BC₃²²⁺ as a triangle with a tail: a lower bound from the local energy of a combination of Slater functions

An electron moves around these fixed nuclei, with positions (x, y, z) in bohr:
  1: charge 5 at (0.139, 0, 0)
  2: charge 6 at (−0.467, 0.35, 0)
  3: charge 6 at (−0.467, −0.35, 0)
  4: charge 6 at (0.855, 0, 0)
E is the ground-state energy. In atomic units, without the constant repulsion between the nuclei, H = −∇²/2 + V, where V is the sum over the nuclei of −(charge)/(distance from the nucleus). Write Δ for ∇².
A variational calculation with many Gaussians gives E ≈ −41.08 (computed). The task is to prove a lower bound without a basis set.

Terms that are alike share a coefficient, and are written as sums:
  Σ is over all the nuclei
  Σ_A is over nucleus 1
  Σ_B is over nuclei 2 and 3
  Σ_K is over the pairs (1, 2) and (1, 3), 0.70 apart
  Σ_L is over the pair (1, 4), 0.72 apart
  Σ_M is over the pair (2, 3), 0.70 apart
  Σ_T is over the triple (1, 2, 3)
Inside a sum, a, b and d are the electron's distances from the first, second and third nucleus. So |∇a| = 1 and Δa = 2/a, and c = ∇a·∇b is the cosine of the angle between the directions to the two nuclei. Also r² = x² + y² + z².

For a positive function P, which may have cusps but no kink across a surface, the local energy of φ = P is
  W = Hφ/φ = V − ΔP/(2P).
For any state ψ, integration by parts gives ⟨ψ|H − W|ψ⟩ = ∫|∇ψ − ψ∇φ/φ|²/2 ≥ 0, so E ≥ inf W (Barta's inequality). If P is a linear combination of fixed functions, W ≥ a given bound is one linear constraint on the coefficients for each point, so the best bound comes from linear programs, and needs no integrals. Only a few constraints are active. Adding a multiple of f to P changes W at the rate ((V − W)f − Δf/2)/P. The sum of these rates, weighted by the active constraints' Lagrange multipliers, is the rate at which the best bound starts to change, so it gives the coefficient's sign. The exception is an f that outgrows P far away, as a negative coefficient would then make P negative. Limits are for ε → 0⁺. Where W diverges, the constraint is that its leading coefficient is not negative, and the rates are those of that coefficient. The rates use the printed coefficients. Multipliers and optimized values are only computed. The multipliers add up to 1, apart from those where W diverges, and negligible ones are left out. “Proved” means that P > 0 and W ≥ the bound were verified for all configurations by interval arithmetic on boxes, with 1/r as a coordinate far away, and with each pole bounded through its coefficient. Proved bounds are rounded down, and the gaps and their percentages come from the bounds and E as printed.

Far away, W tends to −k²/2 if P falls off as exp(−kr), so the bound can only approach E if k ≤ √(−2E) ≈ 9.06. Start with equal orbitals on all the nuclei, P = Σ(exp(−8.5a)). At a nucleus, W has a pole with coefficient 8.5/P minus the charge. For one nucleus of each kind:
  nucleus 1: P ≈ 1.007, coefficient 3.441
  nucleus 2: P ≈ 1.005, coefficient 2.458
  nucleus 4: P ≈ 1.002, coefficient 2.483
No pole is negative, and E ≥ −63 is proved, which leaves a gap of 22 to the computed E. W is lowest at (−0.27, 0, 0), 0.40 from nuclei 2 and 3, which is constraint (1).

Each new term comes from a scan of simple ones, with exponents and constants sized from the variational calculation. Every candidate in turn is added, with all the coefficients roughly optimized, and is set aside if that fails or makes them very large. One of the rest is picked by how close its bound comes to the computed E, with a penalty for a long formula. The other candidates shown are sampled afterwards, favouring those that gain, but leaving out any that beat it or nearly tie. Pairs of the candidates shown are tried too, though some may be skipped. A pair is kept only if it looks clearly better than those tried that include the term picked and have no tiny coefficient. The search also tries dropping a term that it added earlier. These tries are reported only when they are adopted.

Round 1. About 110 candidates are tried for a term βf, including these:
  f = Σ_A(a³ exp(−8.5a)), Δf = Σ_A((12a − 68a² + 72.25a³) exp(−8.5a)). It outgrows P far away, so β ≥ 0.
  f = Σ_T(exp(−2.9a − 2.9b − 2.9d)).
  f = Σ_K((a − b)² exp(−4.25a − 4.25b)), Δf = Σ_K((4(a − b)/a − 8.5(a − b)²/a − 4(a − b)/b − 8.5(a − b)²/b + 4(1 − c) + 36.125(1 + c)(a − b)²) exp(−4.25a − 4.25b)).
  f = Σ_K((a + b) exp(−4.25a − 4.25b)), Δf = Σ_K((2/a − 8.5(a + b)/a + 2/b − 8.5(a + b)/b − 17(1 + c) + 36.125(1 + c)(a + b)) exp(−4.25a − 4.25b)). It outgrows P far away, so β ≥ 0.
  f = Σ_K((a + b)² exp(−4.25a − 4.25b)), Δf = Σ_K((4(a + b)/a − 8.5(a + b)²/a + 4(a + b)/b − 8.5(a + b)²/b + 4(1 + c) − 34(1 + c)(a + b) + 36.125(1 + c)(a + b)²) exp(−4.25a − 4.25b)). It outgrows P far away, so β ≥ 0.
  f = x² exp(−15√(0.05 + r²)), Δf = (2 + 225r²x²/(0.05 + r²) + 15r²x²/((0.05 + r²)√(0.05 + r²)) − 105x²/√(0.05 + r²)) exp(−15√(0.05 + r²)).
  f = Σ_M(exp(−4.25a − 4.25b)), Δf = Σ_M((−8.5/a − 8.5/b + 36.125(1 + c)) exp(−4.25a − 4.25b)).
With all the coefficients optimized again:
  f | rate at (1) | best β | bound
  Σ_A(a³ exp(−8.5a)) | 0.57 | 37 | −54.6
  Σ_T(exp(−2.9a − 2.9b − 2.9d)) | 11 | 0.89 | −54.9
  Σ_K((a − b)² exp(−4.25a − 4.25b)) | −2.0 | −7.3 | −58.5
  Σ_K((a + b) exp(−4.25a − 4.25b)) | 14 | 11 | −54.1
  Σ_K((a + b)² exp(−4.25a − 4.25b)) | 10 | 11 | −51.0
  x² exp(−15√(0.05 + r²)) | 0.28 | 68 | −59.2
  Σ_M(exp(−4.25a − 4.25b)) | 9.4 | 7.7 | −55.0
Keep Σ_K((a + b)² exp(−4.25a − 4.25b)), so that P = Σ(exp(−8.5a)) + β Σ_K((a + b)² exp(−4.25a − 4.25b)).
With β = 10, E ≥ −51.1 is proved, which leaves a gap of 10.

Round 2. About 110 candidates are tried for a term γf, including these:
  f = Σ_L((a − b)² exp(−4.25a − 4.25b)), Δf = Σ_L((4(a − b)/a − 8.5(a − b)²/a − 4(a − b)/b − 8.5(a − b)²/b + 4(1 − c) + 36.125(1 + c)(a − b)²) exp(−4.25a − 4.25b)).
  f = Σ_L((b − a) exp(−8.5b)), Δf = Σ_L((−2/a + 2/b − 34 + 17a/b − 72.25a + 72.25b + 17c) exp(−8.5b)).
  f = Σ_L(exp(−6.8a − 1.7b)), Δf = Σ_L((−13.6/a − 3.4/b + 2.89(17 + 8c)) exp(−6.8a − 1.7b)).
  f = x exp(−15√(0.05 + r²)), Δf = (225r²x/(0.05 + r²) + 15r²x/((0.05 + r²)√(0.05 + r²)) − 75x/√(0.05 + r²)) exp(−15√(0.05 + r²)).
With all the coefficients optimized again:
  f | best γ | bound
  Σ_L((a − b)² exp(−4.25a − 4.25b)) | −11 | −49.2
  Σ_L((b − a) exp(−8.5b)) | 0.33 | −49.4
  Σ_L(exp(−6.8a − 1.7b)) | 0.61 | −49.5
  x exp(−15√(0.05 + r²)) | −28 | −50.7
Keep Σ_L((a − b)² exp(−4.25a − 4.25b)), so that P = Σ(exp(−8.5a)) + β Σ_K((a + b)² exp(−4.25a − 4.25b)) + γ Σ_L((a − b)² exp(−4.25a − 4.25b)).
With γ = −10 and β = 6, E ≥ −49.3 is proved, which leaves a gap of 8.2.

Round 3. About 100 candidates are tried for a term δf, including these:
  f = Σ_B(a² exp(−15a)), Δf = Σ_B((6 − 90a + 225a²) exp(−15a)).
  f = Σ_K(a² exp(−8.5b)), Δf = Σ_K((6 − 17a²/b + 72.25a² − 34ac) exp(−8.5b)).
  f = Σ_K((b − a) exp(−8.5b)), Δf = Σ_K((−2/a + 2/b − 34 + 17a/b − 72.25a + 72.25b + 17c) exp(−8.5b)).
  f = Σ_M(exp(−8.5b)/(0.3 + a) + exp(−8.5a)/(0.3 + b)), Δf = Σ_M((−17/(a(0.3 + b)) + 72.25/(0.3 + b) − 2/(b(0.3 + b)²) + 17c/(0.3 + b)² + 2/(0.3 + b)³) exp(−8.5a) + (−17/(b(0.3 + a)) + 72.25/(0.3 + a) − 2/(a(0.3 + a)²) + 17c/(0.3 + a)² + 2/(0.3 + a)³) exp(−8.5b)).
With all the coefficients optimized again:
  f | best δ | bound
  Σ_B(a² exp(−15a)) | 13 | −47.6
  Σ_K(a² exp(−8.5b)) | −0.44 | −47.4
  Σ_K((b − a) exp(−8.5b)) | 0.72 | −47.2
  Σ_M(exp(−8.5b)/(0.3 + a) + exp(−8.5a)/(0.3 + b)) | 0.79 | −48.1
Keep Σ_K((b − a) exp(−8.5b)), so that P = Σ(exp(−8.5a)) + β Σ_K((a + b)² exp(−4.25a − 4.25b)) + γ Σ_L((a − b)² exp(−4.25a − 4.25b)) + δ Σ_K((b − a) exp(−8.5b)).
With δ = 0.7, γ = −7 and β = 3, E ≥ −47.3 is proved, which leaves a gap of 6.2.

Round 4. So far k = 8.5. Try other values in P = Σ(exp(−ka)) + β Σ_K((a + b)² exp(−0.5ka − 0.5kb)) + γ Σ_L((a − b)² exp(−0.5ka − 0.5kb)) + δ Σ_K((b − a) exp(−kb)), optimizing the coefficients for each:
  k = 6.5: −48.9
  k = 7.2: −47.1
  k = 7.8: −46.3
  k = 8.5: −47.2
  k = 9: −50.0
Keep k = 7.8, so that P = Σ(exp(−7.8a)) + β Σ_K((a + b)² exp(−3.9a − 3.9b)) + γ Σ_L((a − b)² exp(−3.9a − 3.9b)) + δ Σ_K((b − a) exp(−7.8b)).
With δ = 0.45, γ = −9 and β = 3.4, E ≥ −46.4 is proved, which leaves a gap of 5.3.

Round 5. About 100 candidates are tried for a term ηf, including these:
  f = Σ_M(exp(−7.5a − 7.5b)), Δf = Σ_M((−15/a − 15/b + 112.5(1 + c)) exp(−7.5a − 7.5b)).
  f = Σ_K(exp(−7.8a − 3.9b)), Δf = Σ_K((−15.6/a − 7.8/b + 15.21(5 + 4c)) exp(−7.8a − 3.9b)).
  f = Σ_T(exp(−2.6a − 2.6b − 2.6d)).
  f = y² exp(−7.8√(0.2 + r²))/(0.2 + r²), Δf = (2/(0.2 + r²) − 54.6y²/((0.2 + r²)√(0.2 + r²)) − 14y²/(0.2 + r²)² + 60.84r²y²/(0.2 + r²)² + 39r²y²/((0.2 + r²)²√(0.2 + r²)) + 8r²y²/(0.2 + r²)³) exp(−7.8√(0.2 + r²)).
  f = Σ_K(ab exp(−3.9a − 3.9b)), Δf = Σ_K((2a/b + 2b/a − 7.8a(2 + c) − 7.8b(2 + c) + 2c + 30.42ab(1 + c)) exp(−3.9a − 3.9b)).
With all the coefficients optimized again:
  f | best η | bound
  Σ_M(exp(−7.5a − 7.5b)) | no gain (meaning under about 1% of what is left to gain)
  Σ_K(exp(−7.8a − 3.9b)) | 0.12 | −46.1
  Σ_T(exp(−2.6a − 2.6b − 2.6d)) | 2.1 | −44.2
  y² exp(−7.8√(0.2 + r²))/(0.2 + r²) | −1.9 | −45.9
  Σ_K(ab exp(−3.9a − 3.9b)) | no gain
Keep Σ_T(exp(−2.6a − 2.6b − 2.6d)), so that P = Σ(exp(−7.8a)) + β Σ_K((a + b)² exp(−3.9a − 3.9b)) + γ Σ_L((a − b)² exp(−3.9a − 3.9b)) + δ Σ_K((b − a) exp(−7.8b)) + η Σ_T(exp(−2.6a − 2.6b − 2.6d)).
With η = 2, δ = 0.46, γ = −5 and β = 2, E ≥ −44.4 is proved, which leaves a gap of 3.3.
At the optimum, the active constraints are:
  (1) (0.327, 0.053, 0), 0.20 from nucleus 1: multiplier 0.473
  (2) (0.645, 0.001, 0), 0.21 from nucleus 4: multiplier 0.32
  (3) (−0.05, 0.12, 0), 0.22 from nucleus 1: multiplier 0.2
  (4) (−0.56, 0.32, 0), 0.098 from nucleus 2: multiplier 0.007

Round 6. About 100 candidates are tried for a term ζf, including these:
  f = Σ_L(ab exp(−7.5a − 7.5b)), Δf = Σ_L((2a/b + 2b/a − 15a(2 + c) − 15b(2 + c) + 2c + 112.5ab(1 + c)) exp(−7.5a − 7.5b)).
  f = Σ_L(a exp(−7.8b)), Δf = Σ_L((2/a − 15.6a/b + 60.84a − 15.6c) exp(−7.8b)).
  f = Σ_A(exp(−7.8a)/(1 + a)), Δf = Σ_A((−15.6/(a(1 + a)) + 60.84/(1 + a) − 2/(a(1 + a)²) + 15.6/(1 + a)² + 2/(1 + a)³) exp(−7.8a)).
  f = Σ_L((a + b) exp(−3.9a − 3.9b)), Δf = Σ_L((2/a − 7.8(a + b)/a + 2/b − 7.8(a + b)/b − 15.6(1 + c) + 30.42(1 + c)(a + b)) exp(−3.9a − 3.9b)).
With all the coefficients optimized again:
  f | rates at (1), (2), (3), (4) | weighted sum | best ζ | bound
  Σ_L(ab exp(−7.5a − 7.5b)) | 0.039, 0.070, −0.0020, −0.000016 | 0.040 | 80 | −43.9
  Σ_L(a exp(−7.8b)) | −0.92, −8.2, −0.0085, −0.0012 | −3.1 | −0.13 | −44.2
  Σ_A(exp(−7.8a)/(1 + a)) | 0.021, −1.5, −2.2, −0.20 | −0.91 | −0.37 | −44.1
  Σ_L((a + b) exp(−3.9a − 3.9b)) | 1.6, 2.7, −0.22, −0.047 | 1.6 | 1.4 | −43.8
Keep Σ_L((a + b) exp(−3.9a − 3.9b)), so that P = Σ(exp(−7.8a)) + β Σ_K((a + b)² exp(−3.9a − 3.9b)) + γ Σ_L((a − b)² exp(−3.9a − 3.9b)) + δ Σ_K((b − a) exp(−7.8b)) + η Σ_T(exp(−2.6a − 2.6b − 2.6d)) + ζ Σ_L((a + b) exp(−3.9a − 3.9b)).
With ζ = 1, η = 5, δ = 0.3, γ = −2 and β = 0.9, E ≥ −43.9 is proved, which leaves a gap of 2.8.

Round 7. The term Σ_L((a − b)² exp(−3.9a − 3.9b)) now adds little, as the others alone can reach −43.81.
Drop it, so that P = Σ(exp(−7.8a)) + β Σ_K((a + b)² exp(−3.9a − 3.9b)) + δ Σ_K((b − a) exp(−7.8b)) + η Σ_T(exp(−2.6a − 2.6b − 2.6d)) + ζ Σ_L((a + b) exp(−3.9a − 3.9b)).
With ζ = 2, η = 7, δ = 0.2 and β = 0.6, E ≥ −43.9 is proved, which leaves a gap of 2.8.

Round 8. About 100 candidates are tried for a term γf, including these:
  f = Σ_K(exp(−3.9a − 3.9b)), Δf = Σ_K((−7.8/a − 7.8/b + 30.42(1 + c)) exp(−3.9a − 3.9b)).
  f = Σ_M(exp(−7.5a − 7.5b)).
  f = z² exp(−7.8√(0.2 + r²))/(0.2 + r²), Δf = (2/(0.2 + r²) − 54.6z²/((0.2 + r²)√(0.2 + r²)) − 14z²/(0.2 + r²)² + 60.84r²z²/(0.2 + r²)² + 39r²z²/((0.2 + r²)²√(0.2 + r²)) + 8r²z²/(0.2 + r²)³) exp(−7.8√(0.2 + r²)).
  f = Σ_M((a − b)² exp(−3.9a − 3.9b)), Δf = Σ_M((4(a − b)/a − 7.8(a − b)²/a − 4(a − b)/b − 7.8(a − b)²/b + 4(1 − c) + 30.42(1 + c)(a − b)²) exp(−3.9a − 3.9b)).
  f = Σ_B(a³ exp(−7.8a)), Δf = Σ_B((12a − 62.4a² + 60.84a³) exp(−7.8a)). It outgrows P far away, so γ ≥ 0.
With all the coefficients optimized again:
  f | best γ | bound
  Σ_K(exp(−3.9a − 3.9b)) | −0.14 | −43.78
  Σ_M(exp(−7.5a − 7.5b)) | 2.5 | −43.65
  z² exp(−7.8√(0.2 + r²))/(0.2 + r²) | no gain
  Σ_M((a − b)² exp(−3.9a − 3.9b)) | 3.2 | −43.40
  Σ_B(a³ exp(−7.8a)) | no gain
Keep Σ_M((a − b)² exp(−3.9a − 3.9b)), so that P = Σ(exp(−7.8a)) + β Σ_K((a + b)² exp(−3.9a − 3.9b)) + δ Σ_K((b − a) exp(−7.8b)) + η Σ_T(exp(−2.6a − 2.6b − 2.6d)) + ζ Σ_L((a + b) exp(−3.9a − 3.9b)) + γ Σ_M((a − b)² exp(−3.9a − 3.9b)).
With γ = 3, ζ = 2, η = 8, δ = 0.26 and β = 1.2, E ≥ −43.5 is proved, which leaves a gap of 2.4.

In all, P = Σ(exp(−7.8a)) + 1.2 Σ_K((a + b)² exp(−3.9a − 3.9b)) + 0.26 Σ_K((b − a) exp(−7.8b)) + 8 Σ_T(exp(−2.6a − 2.6b − 2.6d)) + 2 Σ_L((a + b) exp(−3.9a − 3.9b)) + 3 Σ_M((a − b)² exp(−3.9a − 3.9b))
gives E ≥ −43.5. The gap is 5.9% of the binding energy, −E.